Weighted cluster bounds for the spinless t–V model on a two-dimensional net with four-rings, 10-rings and five sites per cell at n = 1/2

Spinless fermions move on an infinite two-dimensional lattice with sites A, B, C, D and E in each cell. Each cell's bonds, with the far end's cell offset in brackets, are of four types:
  α: A–C, D–E
  β: A–E
  γ: B–D, C–B(1,0)
  δ: A–A(0,1), E–E(0,1)
Coordination numbers are 4 for A and E, and 2 for B, C and D.

  H = Σ_bonds [−t T_ij + V q_i q_j],

with T_ij = c†_i c_j + h.c. and q_i = n_i − ½. Here t = 1 and V = 2. There are n = 1/2 fermions per site, or 5/2 per cell, and e is the ground-state energy per site. How well do clusters of 2 to 14 sites bound e from below?

Bounds are rounded outwards (lower ones down, upper ones up). Unless stated otherwise, gaps and percentages come from the printed numbers.

Single bonds. First write H as a sum of two-site operators h.
  α, 2 per cell (1 = A, 2 = C): h = −T_12 + 2 q_1 q_2. With N = 0 to 2 fermions the lowest levels are 0.5, −1.5 and 0.5.
  β, 1 per cell (1 = A, 2 = E): the same h as α.
  γ, 2 per cell (1 = B, 2 = D): the same h as α.
  δ, 2 per cell (1 = A, 2 = A): the same h as α.
The minima add, so e ≥ [2 × (−1.5) − 1.5 + 2 × (−1.5) + 2 × (−1.5)]/5 = −2.1000.

Upper bounds come from trial states. Uncorrelated sites, filled at random, have energy 0. A Hartree–Fock state in a doubled cell (densities that differ by up to 0.77 on equivalent sites) gives e ≤ −1.0205. Separate strips holding 13/14 of the bonds, in matrix-product states of bond dimension 50, give e ≤ −0.9407. A gap is the distance from a lower bound to −1.0205, relative to the energy 1.0205 gained over the uncorrelated sites.

Anderson's clusters. Averaging a ground state over the lattice's symmetries keeps its energy and gives equivalent terms equal means. The equivalent sites are A ~ E and C ~ D. So if a cluster operator h has the same total coefficient, for each type of term, as one cell of H, then 5e = ⟨h⟩, which is at least the lowest level λ of h over all sectors of particle number. Particle–hole symmetry makes a chemical potential unnecessary. A cluster's means refer to the lowest state of h, or to a mixture if there are several. Several clusters (I, II, …) may share h, and then their λ add. In equal sharing, each of them counts once for every symmetric copy that it has per cell. The table gives the lower bound on e when each total is shared equally, and when the shares are optimized. Sites are named by position, so B10 is site B of cell (1,0).
row | sites | shape | bonds | largest sector | equal weights | optimized | gap | seconds
(a) | A00 C00 E00; C00 B10 D10; A00 C00 A01 | path; path; path | 1α 1β; 2γ; 1α 1δ | 3 | −1.4292 | −1.4292 | 40% | <0.1
(b) | A00 C00 B10; A00 E00 A01 | path; path | 1α 1γ; 1β 1δ | 3 | −1.4465 | −1.4465 | 42% | <0.1
(c) | A00 C00 E00 A01; A00 B00 D00 E00 | star; path | 1α 1β 1δ; 1α 1β 1γ | 6 | −1.4389 | −1.3546 | 33% | <0.1
(d) | A00 B00 D00 E00; A00 C00 A01 B10 | path; path | 1α 1β 1γ; 1α 1γ 1δ | 6 | −1.5718 | −1.5718 | 54% | <0.1
(e) | A00 B00 D00 E00 E01 | tree | 1α 1β 1γ 1δ | 10 | −1.3366 | −1.3366 | 31% | <0.1
(f) | A00 B00 D00 E00 A01 E01 | 4-ring, two dangling sites | 1α 2β 1γ 2δ | 20 | −1.3427 | −1.3077 | 28% | <0.1
(g) | A00 A01 C01 E01 A02 B11 | tree | 1α 1β 1γ 2δ | 20 | −1.2067 | −1.2067 | 18% | <0.1
(h) | A00 B00 D00 E00 A01 D01 E01 | 4-ring, three dangling sites | 2α 2β 1γ 2δ | 35 | −1.3575 | −1.2862 | 26% | <0.1
(i) | A00 A01 C01 E01 A02 B11 D11 | tree | 1α 1β 2γ 2δ | 35 | −1.1401 | −1.1108 | 8.8% | <0.1
(j) | A00 E00 A01 B01 D01 E01 A02 E02 | two 4-rings, two dangling sites | 1α 3β 1γ 4δ | 70 | −1.2522 | −1.1861 | 16% | 0.1
(k) | A01 C01 E10 A11 B11 D11 E11 E12 | tree | 2α 1β 2γ 2δ | 70 | −1.1869 | −1.1049 | 8.3% | 0.1
(l) | A00 E00 A01 B01 C01 D01 E01 A02 E02 | two 4-rings, three dangling sites | 2α 3β 1γ 4δ | 126 | −1.2971 | −1.1822 | 16% | 0.2
(m) | A00 E00 A01 B01 D01 E01 A02 E02 A03 E03 | three 4-rings, two dangling sites | 1α 4β 1γ 6δ | 252 | −1.2251 | −1.1749 | 15% | 0.4
(n) | A00 E00 A01 B01 C01 D01 E01 A02 E02 B11 | two 4-rings, four dangling sites | 2α 3β 2γ 4δ | 252 | −1.2218 | −1.1770 | 15% | 0.1
(o) | A00 E00 A01 E01 A02 B02 D02 E02 A03 E03 A04 E04 | four 4-rings, two dangling sites | 1α 5β 1γ 8δ | 924 | −1.2294 | −1.1699 | 15% | 0.8
(p) | C01 A10 E10 A11 B11 C11 D11 E11 A12 E12 B21 D21 | two 4-rings, six dangling sites | 2α 3β 4γ 4δ | 924 | −1.2102 | −1.0741 | 5.3% | 0.5
(q) | A00 E00 A01 E01 A02 B02 D02 E02 A03 E03 A04 E04 A05 E05 | five 4-rings, two dangling sites | 1α 6β 1γ 10δ | 3432 | −1.2266 | −1.1695 | 15% | 18
(r) | A00 E00 A01 B01 C01 D01 E01 A02 B02 C02 D02 E02 A03 E03 | three 4-rings, six dangling sites | 4α 4β 2γ 6δ | 3432 | −1.2757 | −1.1479 | 12% | 4
With equal weights (c), (d), (f), (h), (j), (k), (l), (m), (n), (o), (p), (q) and (r) each lose to some smaller cluster. Optimized, (i) with 7 sites beats every equal-weight row. At equal size, optimized (g) beats (f), (i) beats (h), (k) beats (j), (p) beats (o) and (r) beats (q) despite having fewer bonds.

Number the sites as listed, from 1. Row (c) has bonds α 12, β 13, δ 14 in I and α 34, β 14, γ 23 in II. Its optimized weights round to
  h on I = −1.15 T_12 − T_13 − 2 T_14 + 0.99 q_1 q_2 + 2 q_1 q_3 + 4 q_1 q_4.
  h on II = −0.85 T_34 − 2 T_23 + 3.01 q_3 q_4 + 4 q_2 q_3.
With 0, 1, 2, … fermions the lowest levels are about 1.75, −3.495, −3.36, −3.495, 1.75 on I; 1.75, −3.278, −3.278, −3.278, 1.75 on II. The proved minima give e ≥ [−3.4953 − 3.2776]/5 ≥ −1.3546.

Row (f) has bonds α 34, β 14 56, γ 23, δ 15 46. Its optimized weights round to
  h = −2 T_34 − 0.54 T_14 − 0.46 T_56 − 2 T_23 − 0.1 T_15 − 1.9 T_46 + 4 q_3 q_4 + 1.78 q_1 q_4 + 0.22 q_5 q_6 + 4 q_2 q_3 − 0.11 q_1 q_5 + 4.11 q_4 q_6.
The levels are about 3.50, −3.78, −6.533, −6.539, −6.533, −3.78, 3.50. The proved minimum gives e ≥ −6.5386/5 ≥ −1.3078. A separate certificate, not shown, has less rounded coefficients, and its own minimum over all particle numbers gives −1.3077.

Row (k) has bonds α 12 67, β 47, γ 25 56, δ 37 78. In its certificate, h is the sum over rows of the coefficient times the average of the operators.
operators | equal share | mean at equal shares (uncertified) | optimized coefficient, rounded
T_ij on α bonds, total −2:
  T_12 | 1/2 | 0.89 | −0.23
  T_67 | 1/2 | 0.26 | −1.77
T_ij on γ bonds, total −2:
  T_25 | 1/2 | 0.36 | −0.66
  T_56 | 1/2 | 0.82 | −1.34
q_i q_j on α bonds, total 4:
  q_1 q_2 | 1/2 | −0.22 | −0.18
  q_6 q_7 | 1/2 | −0.08 | 4.18
q_i q_j on γ bonds, total 4:
  q_2 q_5 | 1/2 | −0.09 | 1.85
  q_5 q_6 | 1/2 | −0.21 | 2.15
The terms that leave no choice add −T_47 − 2(T_37 + T_78)/2 + 2 q_4 q_7 + 4(q_3 q_7 + q_7 q_8)/2.
The levels are about 3.50, −3.14, −5.522, −5.524, −5.21, −5.524, −5.522, −3.14, 3.50. The proved minimum gives e ≥ −5.5245/5 = −1.1049. Equal weights let ⟨T_12⟩ exceed ⟨T_67⟩ by 0.63, and the optimum brings both to about 0.50.

Reweighting (k) gains 0.0820, or 49% of its gap at equal weights. By the unrounded bounds of separate runs, reweighting only T_ij gives 80% of that gain and only q_i q_j gives 57%.

The gap 0.0844 of (k) splits among the terms of H by the difference of their uncertified means:
term | coefficient per site | mean in the bound | in the best trial state | part of the gap
T_ij on α bonds | −0.4 | 0.50297 | 0.39370 | 0.0437
T_ij on β bonds | −0.2 | 0.36455 | 0.25085 | 0.0227
T_ij on γ bonds | −0.4 | 0.59004 | 0.56570 | 0.0097
T_ij on δ bonds | −0.4 | 0.36455 | 0.26860 | 0.0384
q_i q_j on α bonds | 0.8 | −0.15867 | −0.17135 | −0.0101
q_i q_j on β bonds | 0.4 | −0.15883 | −0.16461 | −0.0023
q_i q_j on γ bonds | 0.8 | −0.16421 | −0.17846 | −0.0114
q_i q_j on δ bonds | 0.8 | −0.15883 | −0.16692 | −0.0065
These approximate parts add up to 0.0842.

Result: −1.0741 ≤ e ≤ −1.0205, a gap of 5.3%. The lower bound comes from row (p), by a separate certificate that is not shown.